From D towards DQG, one inequality at a time: butalene (C₆H₄), (6e, 6o)

The model geometry is planar D2h, with these bond lengths in Å: C1–C2, C5–C6 1.43; C1–C4, C2–C3, C3–C6, C4–C5 1.39; C3–C4 1.59; C1–H1, C2–H2, C5–H3, C6–H4 1.08. Angle: H2–C2–C3 132°. H is the Coulomb Hamiltonian of 6 electrons in the 6 natural orbitals of a ¹Ag CASSCF/cc-pVDZ solution, with 17 inner orbitals (6 ag, 3 b₃g, 4 b₁u, 4 b₂u) kept full. This finite model is defined by its integrals in double precision, and its lower bounds say nothing about the continuum.

Orbitals (D2h labels; main atomic weights):
1 (b₃u): π(C–C); C1/C2/C5/C6 2p 55%, C3/C4 2p 45%
2 (b₁g): π(C1–C2, C5–C6); C1/C2/C5/C6 2p 99%
3 (b₂g): mixed π; C3/C4 2p 54%, C1/C2/C5/C6 2p 45%
4 (au): π*(C1–C2, C5–C6); C1/C2/C5/C6 2p 99%
5 (b₃u): mixed π; C3/C4 2p 54%, C1/C2/C5/C6 2p 45%
6 (b₂g): π*(C–C); C1/C2/C5/C6 2p 54%, C3/C4 2p 46%

The determinant Φ with occupations |222000⟩ lies at −229.3005 hartree. E is H's lowest singlet eigenvalue, in millihartree (mEh) from there, and −E will be called the correlation energy. Starting from the D lower bound, how much does each short violated inequality of type Q or G buy?

Energy bounds are rounded outwards (lower ones down, upper ones up). The gaps and percentages that follow come from the printed numbers.

⟨H⟩ is linear in the one- and two-electron density matrices (the moments), so its minimum under conditions that every state obeys is a lower bound, here certified in interval arithmetic. The minimizing moments are called the optimum. With annihilators a, occupations n = a†a and their total N, ⟨B†B⟩ ≥ 0 for any linear combination B of monomials aa (D), a†a† (Q) or a†a (G). The moments are spin-invariant, and obey the sum rules ⟨X(N − 6)⟩ = ⟨XS_z⟩ = 0 for X = 1 or a†a.

Full CI (52 ¹Ag functions) gives a state Ψ with the leading weights |222000⟩ 0.858, |211110⟩ 0.050, |202200⟩ 0.024, |220020⟩ 0.019, |121011⟩ 0.017, |112101⟩ 0.010 and occupations 1.959, 1.876, 1.868, 0.131, 0.125, 0.040. Ψ proves E ≤ −84.46 and is numerically exact, so a lower bound's gap to that is its own slack. D gives E ≥ −1397.7, a gap of 1555% of the correlation energy, and DQG gives E ≥ −98.11 (16%, in 0.06 s). Each step below finds a few monomials that expose a violation in the last optimum, imposes the condition on all their combinations (a small block of its matrix), and minimizes again. Progress is given as a share of the way from D to DQG. Moments are uncertified, and those of the D optimum include the occupations 2.689, 2.934, 0.066, 0.065, 0.246, 0.000.

Step 1. The optimum violates G on orbitals 1 [π(C–C)] and 2 [π(C1–C2, C5–C6)]. Take B₁ = a†₁↑a₂↓ and B₂ = a†₂↑a₁↓.
rounded mean of | Ψ | D
B₁†B₁ = (1−n₁↑)n₂↓ = n₂↓ − n₁↑n₂↓ | 0.014 | 0.123
B₂†B₂ = n₁↓(1−n₂↑) = n₁↓ − n₁↓n₂↑ | 0.056 | 0.001
B₁†B₂ = a†₂↓a₁↑a†₂↑a₁↓ = −a†₂↑a†₂↓a₁↓a₁↑ | −0.008 | 2.686
In the last column the cross term's size exceeds the Cauchy–Schwarz limit √(0.123×0.001) = 0.011. For B = B₁ − B₂, ⟨B†B⟩ = 0.123 + 0.001 − 2×2.686 = −5.248, against 0.086 in Ψ. Then E ≥ −1053.8, up by 343.9, and 26% of the way.

Step 2. The optimum violates G on orbital 1 [π(C–C)]. For B = a†₁↑a₁↓, B†B = (1−n₁↑)n₁↓ = n₁↓ − n₁↑n₁↓ has the mean 0.015 in Ψ, but −0.759 in that optimum. Then E ≥ −1021.9, up by 31.9, and 29% of the way.

Step 3. The optimum violates G on orbitals 1 [π(C–C)], 2 [π(C1–C2, C5–C6)], 3 [mixed π] and 4 [π*(C1–C2, C5–C6)]. Take B₁ = a†₄↓a₂↓ and B₂ = a†₃↑a₁↑.
rounded mean of | Ψ | after step 2
B₁†B₁ = n₂↓(1−n₄↓) = n₂↓ − n₂↓n₄↓ | 0.911 | −0.007
B₂†B₂ = n₁↑(1−n₃↑) = n₁↑ − n₁↑n₃↑ | 0.064 | −0.227
B₁†B₂ = a†₂↓a₄↓a†₃↑a₁↑ = −a†₂↓a†₃↑a₄↓a₁↑ | 0.000 | −1.006
The last column's −0.227 for B₂ is already impossible, and the cross term makes it worse. For B = B₁ + B₂, ⟨B†B⟩ = −0.007 − 0.227 − 2×1.006 = −2.246, against 0.975 in Ψ. Then E ≥ −981.3, up by 40.6, and 32% of the way.

Step 4. The optimum violates G on orbitals 1 [π(C–C)], 2 [π(C1–C2, C5–C6)] and 5 [mixed π]. Take B₁ = a†₂↓a₅↓ and B₂ = a†₁↑a₂↑.
rounded mean of | Ψ | after step 3
B₁†B₁ = (1−n₂↓)n₅↓ = n₅↓ − n₂↓n₅↓ | 0.028 | −0.204
B₂†B₂ = (1−n₁↑)n₂↑ = n₂↑ − n₁↑n₂↑ | 0.019 | −0.261
B₁†B₂ = a†₅↓a₂↓a†₁↑a₂↑ = a†₁↑a†₅↓a₂↓a₂↑ | 0.000 | −0.724
The last column's −0.261 for B₂ is already impossible, and the cross term makes it worse. For B = B₁ + B₂, ⟨B†B⟩ = −0.204 − 0.261 − 2×0.724 = −1.913, against 0.047 in Ψ. Then E ≥ −860.1, up by 121.2, and 41% of the way.

Step 5. The optimum violates G on orbitals 1 [π(C–C)], 2 [π(C1–C2, C5–C6)], 3 [mixed π] and 4 [π*(C1–C2, C5–C6)]. Take B₁ = a†₂↑a₃↓ and B₂ = a†₁↑a₄↓.
rounded mean of | Ψ | after step 4
B₁†B₁ = (1−n₂↑)n₃↓ = n₃↓ − n₂↑n₃↓ | 0.039 | 0.172
B₂†B₂ = (1−n₁↑)n₄↓ = n₄↓ − n₁↑n₄↓ | 0.003 | 0.008
B₁†B₂ = a†₃↓a₂↑a†₁↑a₄↓ = −a†₁↑a†₃↓a₄↓a₂↑ | 0.001 | 0.913
In the last column the cross term's size exceeds the Cauchy–Schwarz limit √(0.172×0.008) = 0.037. For B = B₁ − B₂, ⟨B†B⟩ = 0.172 + 0.008 − 2×0.913 = −1.646, against 0.040 in Ψ. Then E ≥ −678.2, up by 181.9, and 55% of the way.

Step 6. The optimum violates G on orbitals 1 [π(C–C)] and 3 [mixed π]. Take B₁ = a†₃↓a₁↓ and B₂ = a†₁↑a₃↑.
rounded mean of | Ψ | after step 5
B₁†B₁ = n₁↓(1−n₃↓) = n₁↓ − n₁↓n₃↓ | 0.064 | 0.065
B₂†B₂ = (1−n₁↑)n₃↑ = n₃↑ − n₁↑n₃↑ | 0.019 | −0.151
B₁†B₂ = a†₁↓a₃↓a†₁↑a₃↑ = a†₁↑a†₁↓a₃↓a₃↑ | 0.011 | −0.745
The last column's −0.151 for B₂ is already impossible, and the cross term makes it worse. For B = B₁ + B₂, ⟨B†B⟩ = 0.065 − 0.151 − 2×0.745 = −1.576, against 0.105 in Ψ. Then E ≥ −650.7, up by 27.5, and 57% of the way.

Step 7. The optimum violates G on orbitals 2 [π(C1–C2, C5–C6)] and 4 [π*(C1–C2, C5–C6)]. Take B₁ = a†₄↓a₂↓ and B₂ = a†₂↑a₄↑.
rounded mean of | Ψ | after step 6
B₁†B₁ = n₂↓(1−n₄↓) = n₂↓ − n₂↓n₄↓ | 0.911 | 0.348
B₂†B₂ = (1−n₂↑)n₄↑ = n₄↑ − n₂↑n₄↑ | 0.038 | −0.125
B₁†B₂ = a†₂↓a₄↓a†₂↑a₄↑ = a†₂↑a†₂↓a₄↓a₄↑ | −0.156 | −0.711
The last column's −0.125 for B₂ is already impossible, and the cross term makes it worse. For B = B₁ + B₂, ⟨B†B⟩ = 0.348 − 0.125 − 2×0.711 = −1.199, against 0.637 in Ψ. Then E ≥ −640.8, up by 9.9, and 58% of the way.

Step 8. The optimum violates G on orbitals 1 [π(C–C)], 2 [π(C1–C2, C5–C6)], 3 [mixed π] and 4 [π*(C1–C2, C5–C6)]. Take B₁ = a†₄↓a₃↓ and B₂ = a†₂↑a₁↑.
rounded mean of | Ψ | after step 7
B₁†B₁ = n₃↓(1−n₄↓) = n₃↓ − n₃↓n₄↓ | 0.901 | 0.261
B₂†B₂ = n₁↑(1−n₂↑) = n₁↑ − n₁↑n₂↑ | 0.060 | −0.145
B₁†B₂ = a†₃↓a₄↓a†₂↑a₁↑ = a†₂↑a†₃↓a₄↓a₁↑ | 0.000 | −0.537
The last column's −0.145 for B₂ is already impossible, and the cross term makes it worse. For B = B₁ + B₂, ⟨B†B⟩ = 0.261 − 0.145 − 2×0.537 = −0.958, against 0.961 in Ψ. Then E ≥ −621.7, up by 19.1, and 60% of the way.

Step 9. The optimum violates G on orbitals 1 [π(C–C)], 2 [π(C1–C2, C5–C6)], 3 [mixed π] and 4 [π*(C1–C2, C5–C6)]. Take B₁ = a†₃↑a₁↑ and B₂ = a†₂↑a₄↑.
rounded mean of | Ψ | after step 8
B₁†B₁ = n₁↑(1−n₃↑) = n₁↑ − n₁↑n₃↑ | 0.064 | 0.054
B₂†B₂ = (1−n₂↑)n₄↑ = n₄↑ − n₂↑n₄↑ | 0.038 | 0.011
B₁†B₂ = a†₁↑a₃↑a†₂↑a₄↑ = a†₁↑a†₂↑a₄↑a₃↑ | 0.000 | −0.496
In the last column the cross term's size exceeds the Cauchy–Schwarz limit √(0.054×0.011) = 0.024. For B = B₁ + B₂, ⟨B†B⟩ = 0.054 + 0.011 − 2×0.496 = −0.927, against 0.102 in Ψ. Then E ≥ −590.1, up by 31.6, and 62% of the way.

Step 10. The optimum violates Q on orbitals 1 [π(C–C)] and 3 [mixed π]. Take B₁ = a†₁↑a†₃↓ and B₂ = a†₁↓a†₃↑.
rounded mean of | Ψ | after step 9
B₁†B₁ = (1−n₁↑)(1−n₃↓) = 1 − n₁↑ − n₃↓ + n₁↑n₃↓ | 0.010 | −0.039
B₂†B₂ = (1−n₁↓)(1−n₃↑) = 1 − n₁↓ − n₃↑ + n₁↓n₃↑ | 0.010 | −0.039
B₁†B₂ = a₃↓a₁↑a†₁↓a†₃↑ = a†₁↓a†₃↑a₃↓a₁↑ | −0.008 | 0.255
The last column's −0.039 for B₁ is already impossible, and the cross term makes it worse. For B = B₁ − B₂, ⟨B†B⟩ = −0.039 − 0.039 − 2×0.255 = −0.588, against 0.036 in Ψ. Then E ≥ −588.4, up by 1.7, and 62% of the way.

Some later steps, taken in the same way:
step | type | the block's lowest eigenvalue | E ≥ | of the way | gap over −E
15 | G | −0.25 | −491.7 | 70% | 482%
20 | G | −0.21 | −432.9 | 74% | 413%
30 | Q | −0.10 | −382.3 | 78% | 353%
40 | G | −0.067 | −349.4 | 81% | 314%

At step 10, withdrawing the block of step 1, 2, 3, 4, 5, 6, 7, 8, 9 or 10 would cost 91.2, 52.4, under 0.1, 193.9, 182.2, 48.6, under 0.1, 17.1, 33.3 or 1.7 mEh. After step 40, the whole matrices still have an eigenvalue of −0.26 in Q and −0.76 in G.